Six spin-polarized electrons on Haldane's sphere at 2l = 20 with softened Coulomb repulsion in graphene's n = 1 level

N = 6 spin-polarized electrons share the 21 orbitals of one Landau level on a sphere, a finite shell with l = 10. That is one flux quantum above the value 2l = (7/2) N − 2 of Jain's ν = 2/7 state. With n_m the number of pairs of angular momentum 2l − m (m odd), and Haldane's pseudopotentials V_m as coefficients,
H = 0.4123 n₁ + 0.305 n₃ + 0.2509 n₅ + 0.2205 n₇ + 0.2015 n₉ + 0.1888 n₁₁ + 0.1801 n₁₃ + 0.1742 n₁₅ + 0.1704 n₁₇ + 0.1684 n₁₉.
These are the rounded values for 1/√(r² + 1) (in units of e²/εℓ) in graphene's n = 1 level (equal parts of n = 0 and n = 1), with r the chord in magnetic lengths ℓ and radius √(19/2). There is no neutralizing background. Bound the ground-state energy E.

Bounds are rounded outwards (lower ones down, upper ones up), and the certificate's constant down. Gaps come from the printed numbers, and the shares of the excess are rounded to sum to 100%.

The 10 numbers n_m ≥ 0 sum to 15. Spread evenly over the pair states they give 3.930, the mean energy of all 54,264 states. The occupations 100000001111000000001 of the L_z orbitals give E ≤ 3.565. An unrestricted determinant (0.1 s) gives E ≤ 3.488. The best vector in 1,636 occupation states (70 ms) gives E ≤ 3.431. Gaps to the best upper bound are given as shares of the 0.499 gained below that mean.

Minimizing ⟨H⟩ over mean n_m, under conditions that every state obeys, bounds E from below. The rank-k density multipole has the square G_k = 6 + 2 Σ R_k(m) n_m ≥ 0, where the 6j symbol in R_k(m) = 21(−1)^m{10 10 20−m; 10 10 k} makes it a polynomial in x = (20 − m)(21 − m)/220 − 1: R₁ = x, R₂ = (660 x² + 3 x − 220)/437.
With G₁ alone, the minimum 3.273 has n₇ = 13.2 and n₉ = 1.8, where R₁ ≈ −0.173, −0.400 and G₁ = 0. Dually, with rounded multipliers, every V_m ≥ 0.2349 + 0.0836 R₁, and Σ R_k n_m ≥ −3, so E ≥ 15·0.2349 − 3·0.0836 ≥ 3.272.
With G₁ and G₂ alone, the minimum 3.381 has n₅ ≈ 7.38, n₇ = 413/87 and n₁₉ ≈ 2.88, where R₂ ≈ −0.490, −0.460, 0.973 and G₁ = G₂ = 0. Dually, again with rounded multipliers, every V_m ≥ 0.2555 + 0.1190 R₁ + 0.0316 R₂, so E ≥ 15·0.2555 − 3·0.1506 ≥ 3.380.
Each row gives the bound, and the multipole that its minimum violates most, both from unrounded n_m.
conditions | E ≥ | gap | worst multipole | time
G_k, k ≤ 1 | 3.273 | 32% | G₂ = −7.1 | <1 ms
G_k, k ≤ 2 | 3.381 | 10% | all ≥ 0 | <1 ms
Onsager's choice, subtracting the potential's own multipole expansion, gives 3.298 (gap 27%).

A rounded certificate for the full linear program subtracts
0.0595 G₁ + 0.0158 G₂
from H, leaving the constant −0.45180 and pair energies ≥ 0.25557. So E ≥ 15·0.25557 − 0.45180 ≥ 3.381. The best trial state's excess of 0.050 over that sits, by unrounded values, in n₃ (45%), G₂ (23%), G₁ (13%), n₉ (6%), n₁₁ (4%) and n₁₃ (3%), with the other 6% in smaller terms.

For cubic O, O†O + OO† has no three-body part, so it constrains the n_m too. Its positivity for O = a†a†a† (T1: 25 blocks up to 4×4, 50 ms) leaves the bound as it is. Adding O = a†a†a (T2: 29 blocks up to 10×10, 0.1 s) gives 3.410 (gap 4.2%). In all, 3.410 ≤ E ≤ 3.431, with the lower bound from the run with T2, whose own certificate isn't printed.

The mean n_m at each optimum, and the structure factor from all the unrounded n_m (uncertified):
m | x | spread evenly | linear program | + T1, T2 | best trial
1 | 0.73 | 2.79 | 0 | 0.00 | 0.01
3 | 0.39 | 2.50 | 0 | 1.19 | 1.88
5 | 0.09 | 2.21 | 7.38 | 6.22 | 4.91
7 | −0.17 | 1.93 | 4.75 | 2.79 | 3.18
9 | −0.40 | 1.64 | 0 | 1.22 | 1.41
11 | −0.59 | 1.36 | 0 | 0.54 | 0.66
13 | −0.75 | 1.07 | 0 | 0.43 | 0.58
15 | −0.86 | 0.79 | 0 | 0.88 | 0.83
17 | −0.95 | 0.50 | 0 | 1.09 | 0.96
19 | −0.99 | 0.21 | 2.88 | 0.63 | 0.58
G_k/6 for k = 1, …, 12, linear program: 0, 0, 0.11, 3.17, 0.27, 0.92, 0.03, 2.06, 0.77, 1.59, 0.56, 0.86.
+ T1, T2: 0.00, 0.08, 0.46, 2.13, 1.03, 0.70, 0.70, 1.12, 1.32, 1.07, 0.72, 0.45.
Best trial: 0.02, 0.11, 0.55, 1.91, 0.99, 0.86, 0.87, 1.07, 1.06, 0.94, 0.75, 0.58.

Adding ⟨H⟩ ≤ 3.431 and extremizing each quantity proves that every ground state has ⟨n₁⟩ ≤ 0.49, 0.12 ≤ ⟨n₃⟩ ≤ 2.83, 6.28 ≤ ⟨G₄⟩ ≤ 15.33 and G₁ ≤ 0.290. As L(L + 1) = 110 G₁, its angular momentum is L ≤ 5, out of a possible 45.